Positive operators on three qubits: is (A + B)² ≥ A²?

X, Y, Z are Pauli matrices, and a string is a product of them. Show that A and B are nonnegative, and decide whether (A + B)² ≥ A², as it would be for numbers.
  (a) A = 2 + Z₁X₂ + Y₂Y₃; B = 3 − X₁X₂ − 2X₁X₃
  (b) A = 5 − 3Z₁X₂ + 2Y₂Y₃; B = 4 − 2X₁X₂ + 2X₁X₃
  (c) A = 4 + 3Z₁X₂ − Y₂Y₃; B = 4 − 3X₁X₂ − X₁X₃
  (d) A = 2 + Z₁X₂ + Y₂Y₃; B = 4 − X₁X₂ + 3X₁X₃

Bounds are rounded outwards (lower ones down, upper ones up).

(a) A sum Σ aP of mutually anticommuting strings squares to Σ a², so it is at least −√(Σ a²). Splitting the terms into such groups,
  Z₁X₂ + Y₂Y₃ ≥ −√(1 + 1) = −√2
and A ≥ 2 − √2 ≥ 0.58. Likewise
  −X₁X₂ − 2X₁X₃ ≥ −3 (term by term)
and B ≥ 0. If A and B commuted, that would settle it. But AB − BA = −2iY₁ − 4iY₁X₂X₃ + 2iX₁Z₂Y₃ + 4iX₁Y₂Z₃.

Anticommuting pairs drop out of the symmetric product: AB + BA = 12 + 6Z₁X₂ + 6Y₂Y₃ − 4X₁X₂ − 8X₁X₃, and B² = 14 + 4X₂X₃ − 6X₁X₂ − 12X₁X₃. The question is whether M = (A + B)² − A² = AB + BA + B² = 26 + 2H is nonnegative, where H = 3Z₁X₂ + 3Y₂Y₃ − 5X₁X₂ − 10X₁X₃ + 2X₂X₃.

Take the state (unnormalized, with Z = 1 on ↑):
  3|↑↑↑⟩ − 3|↑↑↓⟩ − 3|↑↓↑⟩ + 3|↑↓↓⟩ − 3|↓↑↑⟩ + 2|↓↑↓⟩ + 2|↓↓↑⟩ − 3|↓↓↓⟩ on sites 1, 2 and 3, with ⟨X₁X₂⟩ = ⟨X₁X₃⟩ = 30/31, ⟨Z₁X₂⟩ = −6/31, ⟨X₂X₃⟩ = 1, ⟨Y₂Y₃⟩ = −5/31
This gives ⟨H⟩ = 3·(−6/31) + 3·(−5/31) − 5·(30/31) − 10·(30/31) + 2 = −421/31 ≤ −13.5806. Then ⟨M⟩ = 26 + 2·(−421/31) = −36/31 ≤ −1.1612, so the inequality is false. M's least eigenvalue (uncertified) is about −1.177.

(b) Grouping the terms,
  −3Z₁X₂ + 2Y₂Y₃ ≥ −√(9 + 4) = −√13
and A ≥ 5 − √13 ≥ 1.39. Likewise
  −2X₁X₂ + 2X₁X₃ ≥ −4 (term by term)
and B ≥ 0. But AB − BA = 12iY₁ − 12iY₁X₂X₃ + 8iX₁Z₂Y₃ − 8iX₁Y₂Z₃.

Now AB + BA = 40 − 24Z₁X₂ + 16Y₂Y₃ − 20X₁X₂ + 20X₁X₃, and B² = 24 − 8X₂X₃ − 16X₁X₂ + 16X₁X₃. The question is whether M = AB + BA + B² = 64 + 4H is nonnegative, where H = −6Z₁X₂ + 4Y₂Y₃ − 9X₁X₂ + 9X₁X₃ − 2X₂X₃.

Take the state:
  4|↑↑↑⟩ − 6|↑↑↓⟩ + 6|↑↓↑⟩ − 4|↑↓↓⟩ + 4|↓↑↑⟩ − 3|↓↑↓⟩ + 3|↓↓↑⟩ − 4|↓↓↓⟩ on sites 1, 2 and 3, with ⟨X₁X₂⟩ = 72/77, ⟨X₁X₃⟩ = −72/77, ⟨Z₁X₂⟩ = 24/77, ⟨X₂X₃⟩ = −1, ⟨Y₂Y₃⟩ = −13/77
This gives ⟨H⟩ = −6·(24/77) + 4·(−13/77) − 9·(72/77) + 9·(−72/77) − 2·(−1) = −1338/77 ≤ −17.3766. Then ⟨M⟩ = 64 + 4·(−1338/77) = −424/77 ≤ −5.5064, so the inequality is false. M's least eigenvalue is about −5.563.

(c) Grouping the terms,
  3Z₁X₂ − Y₂Y₃ ≥ −√(9 + 1) = −√10
and A ≥ 4 − √10 ≥ 0.83. Likewise
  −3X₁X₂ − X₁X₃ ≥ −4 (term by term)
and B ≥ 0. But AB − BA = −18iY₁ − 6iY₁X₂X₃ − 6iX₁Z₂Y₃ − 2iX₁Y₂Z₃.

Now AB + BA = 32 + 24Z₁X₂ − 8Y₂Y₃ − 24X₁X₂ − 8X₁X₃, and B² = 26 + 6X₂X₃ − 24X₁X₂ − 8X₁X₃. The question is whether M = AB + BA + B² = 58 + 2H is nonnegative, where H = 12Z₁X₂ − 4Y₂Y₃ − 24X₁X₂ − 8X₁X₃ + 3X₂X₃.

Take the state:
  7|↑↑↑⟩ − 6|↑↑↓⟩ − 6|↑↓↑⟩ + 7|↑↓↓⟩ − 3|↓↑↑⟩ + 6|↓↑↓⟩ + 6|↓↓↑⟩ − 3|↓↓↓⟩ on sites 1, 2 and 3, with ⟨X₁X₂⟩ = ⟨X₁X₃⟩ = 12/13, ⟨Z₁X₂⟩ = −24/65, ⟨X₂X₃⟩ = 1, ⟨Y₂Y₃⟩ = 7/65
This gives ⟨H⟩ = 12·(−24/65) − 4·(7/65) − 24·(12/13) − 8·(12/13) + 3 = −157/5 = −31.4. Then ⟨M⟩ = 58 + 2·(−31.4) = −4.8, so the inequality is false. M's least eigenvalue is about −4.819.

(d) Grouping the terms,
  Z₁X₂ + Y₂Y₃ ≥ −√(1 + 1) = −√2
and A ≥ 2 − √2 ≥ 0.58. Likewise
  −X₁X₂ + 3X₁X₃ ≥ −4 (term by term)
and B ≥ 0. But AB − BA = −2iY₁ + 6iY₁X₂X₃ + 2iX₁Z₂Y₃ − 6iX₁Y₂Z₃.

Now AB + BA = 16 + 8Z₁X₂ + 8Y₂Y₃ − 4X₁X₂ + 12X₁X₃, and B² = 26 − 6X₂X₃ − 8X₁X₂ + 24X₁X₃. The question is whether M = AB + BA + B² = 42 + 2H is nonnegative, where H = 4Z₁X₂ + 4Y₂Y₃ − 6X₁X₂ + 18X₁X₃ − 3X₂X₃.

Take the state:
  5|↑↑↑⟩ + |↑↑↓⟩ − |↑↓↑⟩ − 5|↑↓↓⟩ − 6|↓↑↓⟩ + 6|↓↓↑⟩ on sites 1, 2 and 3, with ⟨X₁X₂⟩ = 30/31, ⟨X₁X₃⟩ = −30/31, ⟨Z₁X₂⟩ = −5/31, ⟨X₂X₃⟩ = −1, ⟨Y₂Y₃⟩ = −6/31
This gives ⟨H⟩ = 4·(−5/31) + 4·(−6/31) − 6·(30/31) + 18·(−30/31) − 3·(−1) = −671/31 ≤ −21.6451. Then ⟨M⟩ = 42 + 2·(−671/31) = −40/31 ≤ −1.2903, so the inequality is false. M's least eigenvalue is about −1.315.